The transverse-field Ising model on a 15-site fragment of the face-centred cubic lattice, at Γ = 1

With Pauli matrices on 15 sites, H = C − Γ Σ Xᵢ and C = Σ J ZᵢZⱼ over 24 bonds:
J = 1 on 1–5, 1–7, 2–6, 2–9, 3–7, 3–10, 4–9, 4–11, 5–7, 5–8, 5–12, 6–8, 6–9, 6–13, 7–10, 7–12, 7–14, 8–10, 8–11, 9–11, 9–13, 9–15, 10–14, 11–15
Bound the lowest energy E₀.

Bounds are rounded outwards (lower ones down, upper ones up), and the values g(b) are rounded down before they are summed. Errors come from the printed bounds.

C is least, −16, in 2 configurations, such as {5,6,7,9,10,11} down, which frustrates 5–7, 6–9, 7–10, 9–11. So −16 − 15×1 = −31 ≤ E₀ ≤ −16. Give each site half of its bonds' energy, of size at most ½Σ|J|. Xᵢ anticommutes with that, so E₀ ≥ −8×√(1² + 1²) − 5×√(1² + 2²) − 2×√(1² + 3²) ≥ −28.819. That ignores frustration. Sharing out only 0.5C, and bounding the rest by C's minimum, E₀ ≥ −0.5×16 − 8×√(1² + 0.5²) − 5×√(1² + 1²) − 2×√(1² + 1.5²) ≥ −27.621.

No off-diagonal element is positive, so E₀ ≥ min Hψ/ψ over configurations, for any ψ > 0 (Barta). Take ψ = r^(C/2) with r = 0.723. If flipping site i raises C by 2bᵢ, then Hψ/ψ = Σ g(bᵢ) with g(b) = −b/2 − 0.723ᵇ, which is at least −3.143 at b = 6, −2.274 at 4, −1.523 at 2, −1 at 0, −0.914 at −2, −1.66 at −4, −4.002 at −6. The worst configuration at each value of C:
C | configurations | down spins of the worst | Hψ/ψ
−16 | 2 | {5,6,7,9,10,11} | g(4) + 14g(2) ≥ −23.596
−12 | 148 | {5,6,7,10,11} | 3g(4) + 7g(2) + 4g(0) + g(−2) ≥ −22.397
−8 | 2970 | {5,6,10,11} | 5g(4) + 8g(0) + 2g(−2) ≥ −21.198
−4 | 8688 | {5,6,7,10} | g(4) + 8g(2) + 2g(0) + 2g(−2) + 2g(−4) ≥ −21.606
0 | 10,596 | {1,3,8,12,14} | g(4) + 7g(2) + 6g(−2) + g(−6) ≥ −22.421
4 | 6776 | {5,7,10} | 7g(2) + g(0) + 4g(−2) + 2g(−4) + g(−6) ≥ −22.639
8 | 2660 | {1,3,12,14} | 5g(2) + 2g(0) + 4g(−2) + 3g(−4) + g(−6) ≥ −22.253
12 | 752 | {7} | g(6) + 4g(0) + 6g(−2) + 3g(−4) + g(−6) ≥ −21.609
16 | 154 | {5} | g(4) + 2g(0) + 7g(−2) + 4g(−4) + g(−6) ≥ −21.314
20 | 20 | {1,3,5,7,10,12,14} | g(0) + 10g(−2) + 2g(−4) + 2g(−6) ≥ −21.464
24 | 2 | {} | 8g(−2) + 5g(−4) + 2g(−6) ≥ −23.616
So Barta's bound is E₀ ≥ −23.616.

The eigenvector certifies −20.00600 ≤ E₀ ≤ −20.00599. It has mean X ≈ 0.61, and weight ≈ 0.22 on the 2 minima of C. Optimized Barta and Rayleigh bounds, with sizes counted after symmetry, and errors from that upper end relative to the 4.00599 that it gains below −16:
  log ψ ∝ C (1 parameter): −23.593 (90%) and −19.373 (16%)
  a weight per bond (4 parameters): −22.417 (60%) and −19.566 (11%)
  + ZᵢZⱼ at distance 2 (11 parameters, 0.2 s): −20.447 (11%) and −19.921 (2.1%)
  + all ZᵢZⱼ (16 parameters, 0.1 s): −20.391 (9.6%) and −19.964 (1.0%)
  + any function of each bᵢ (24 parameters, 0.3 s): −20.292 (7.1%) and −19.977 (0.72%)
Minimizing ⟨H⟩ subject only to ⟨O†O⟩ ≥ 0 needs no enumeration. It gives −20.694 (17%; 52 moments) with O spanned by 1 and single Paulis, −20.694 (17%; 99 moments) with bond ZZ too and −20.078 (1.8%; 536 moments, 0.9 s) with all bond strings.

The two simple lower bounds at other fields, each retuned, with wC shared out among the sites and the rest bounded by C's minimum:
Γ | w | anticommutation ≥ | r | Barta ≥ | E₀ ≤
0.25 | 0.15 | −18.92 | 0.542 | −17.05 | −16.22
3 | 1 | −51.82 | 0.8653 | −49.13 | −46.76
10 | 1 | −152.27 | 0.953 | −151.41 | −150.57